Three qubits on a triangle with YY coupling, and one mode with transverse coupling

With Pauli matrices X, Y, Z and an untruncated oscillator a, in units of a's quantum,
H = 0.5(Z₁ + Z₂ + Z₃) − 0.5(Y₁Y₂ + Y₁Y₃ + Y₂Y₃) + a†a + (X₁ + X₂ + X₃)(a + a†).
Bound the ground energy E from below, by sums of squares and by constraints on the ground state's moments.

Bounds are rounded outwards (lower ones down, upper ones up). Gaps and percentages come from the printed numbers, unless stated otherwise.

H is real and commutes with Z₁Z₂Z₃(−1)^(a†a) and permutations of the qubits. A Ritz state with up to 40 quanta gives E ≤ −9.097846, which is S ≈ 7.10 below the uncoupled level at −2.000. Dropping the square A†A with A = X₁ + X₂ + X₃ + a leaves −3 + 0.5(Z₁ + Z₂ + Z₃) − 2(X₁X₂ + X₁X₃ + X₂X₃) − 0.5(Y₁Y₂ + Y₁Y₃ + Y₂Y₃), so E ≥ −9.3589, a gap of 0.037 S.

Any other squares A†A may be dropped too, if what remains acts on the qubits alone. Letting A combine a, a† and qubit operators of the same symmetry gives −9.1274, closing 89% of that gap. Further terms in A, the best pair first, with the runners-up in brackets:
(X₁X₂a + X₁X₃a + X₂X₃a) and (X₁X₂a† + X₁X₃a† + X₂X₃a†): −9.1023, 98% closed (in their place, the pair with Z₁Z₂Z₃a would reach about −9.1088 and that with (Y₁Y₂a + Y₁Y₃a + Y₂Y₃a) −9.1114).
(Z₁Z₂a + Z₁Z₃a + Z₂Z₃a) and (Z₁Z₂a† + Z₁Z₃a† + Z₂Z₃a†): −9.1010, 99% closed (in their place, the pair with (Y₁Y₂a + Y₁Y₃a + Y₂Y₃a) would reach about −9.1010 and that with Z₁Z₂Z₃a −9.1017).

Allowing every A that is linear in the oscillator is the same as minimizing ⟨H⟩ over moments of degree 2 with all ⟨A†A⟩ ≥ 0, and gives −9.1004. An eigenstate also has ⟨[H, O]⟩ = 0, which that optimum violates. Of the most violated cases, these four gain most, with shares from unrounded bounds:
[H, X₁Z₂a] = −Z₂ − iX₁Y₂ − X₁Z₂X₃ − X₁Z₂a + iY₁Z₂a − i(X₁X₂Y₃a − Z₁Z₂Y₃a) − 2i(X₁Y₂a² + X₁Y₂a†a) has the mean −0.16. Imposed alone, it closes 60% of what is left.
[H, X₁Y₂Y₃a] = −Y₂Y₃ + i(X₁Y₂Z₃ + X₁Z₂Y₃) + i(Z₁Y₂a + Z₁Y₃a) − i(X₁X₂Y₃a + X₁Y₂X₃a − Y₁Y₂Y₃a) − X₁Y₂Y₃a + 2i(X₁Y₂Z₃a² + X₁Y₂Z₃a†a + X₁Z₂Y₃a² + X₁Z₂Y₃a†a) has the mean 0.17. Imposed alone, it closes 43% of what is left.
[H, X₁Z₂Z₃a] = −Z₂Z₃ − i(X₁Y₂Z₃ + X₁Z₂Y₃) − X₁Z₂Z₃a + iY₁Z₂Z₃a − 2i(X₁Y₂Z₃a² + X₁Y₂Z₃a†a + X₁Z₂Y₃a² + X₁Z₂Y₃a†a) has the mean −0.16. Imposed alone, it closes 37% of what is left.
[H, X₁X₂a²] = −2(X₁a + X₂a) − 2X₁X₂X₃a − 2X₁X₂a² + i(X₁Y₂a² + Y₁X₂a²) + i(X₁Z₂Y₃a² + Z₁X₂Y₃a²) has the mean 0.14. Imposed alone, it closes 14% of what is left.
A ground state has ⟨O†[H, O]⟩ ≥ 0 as well, since O cannot lower its energy. One case limits the fourth moment:
O = a²: ⟨2(X₁a†²a + X₂a†²a + X₃a†²a) + 2a†²a²⟩ ≤ 0.

In the table O runs over the products whose commutator fits the degree, and ⟨Oᵢ†[H, Oⱼ]⟩ is a positive matrix. A row keeps the bound from a subset of its constraints if that came out higher.
constraints | moments | lower bound | gap/S | time
degree 2: squares | 35 | −9.1004 | 3.6e-4 | 20 ms
and [H, O] | 35 | −9.09796 | 1.6e-5 | 20 ms
and O†[H, O] | 35 | −9.09796* | 1.6e-5 | 0.1 s
degree 4: squares alone | 83 | −9.1004 | 3.6e-4 | 0.1 s
and O†[H, O] for O = a² | 83 | −9.09831 | 6.5e-5 | 80 ms
and [H, O] | 83 | −9.097866 | 2.8e-6 | 0.1 s
and O†[H, O] | 83 | −9.097866* | 2.8e-6 | 1 s
*Proved, but the solver was too inaccurate to tell whether these constraints give more.
Squares of degree 4 alone gain nothing, as their quartic terms cannot cancel. The solver's residuals are bounded with the ground state's ‖aᵏψ‖ ≤ 3ᵏ, which follows from taking those powers for O. Maximizing ⟨H⟩ under the last row's constraints gives E ≤ −9.09718 with no trial state.

With ⟨H⟩ held below the Ritz bound, the sixth row encloses these moments of the equal mixture of ground states:
moment | first row's optimum (uncertified) | proved
⟨Z₁⟩ | −0.086 | [−0.0857, −0.0856]
⟨Y₁Y₂⟩ | 0.048 | [0.0458, 0.0460]
⟨X₁a⟩ | −2.964 | [−2.9660, −2.9653]
⟨a²⟩ | 8.893 | [8.896, 8.898]
⟨a†a⟩ | 8.888 | [8.891, 8.896]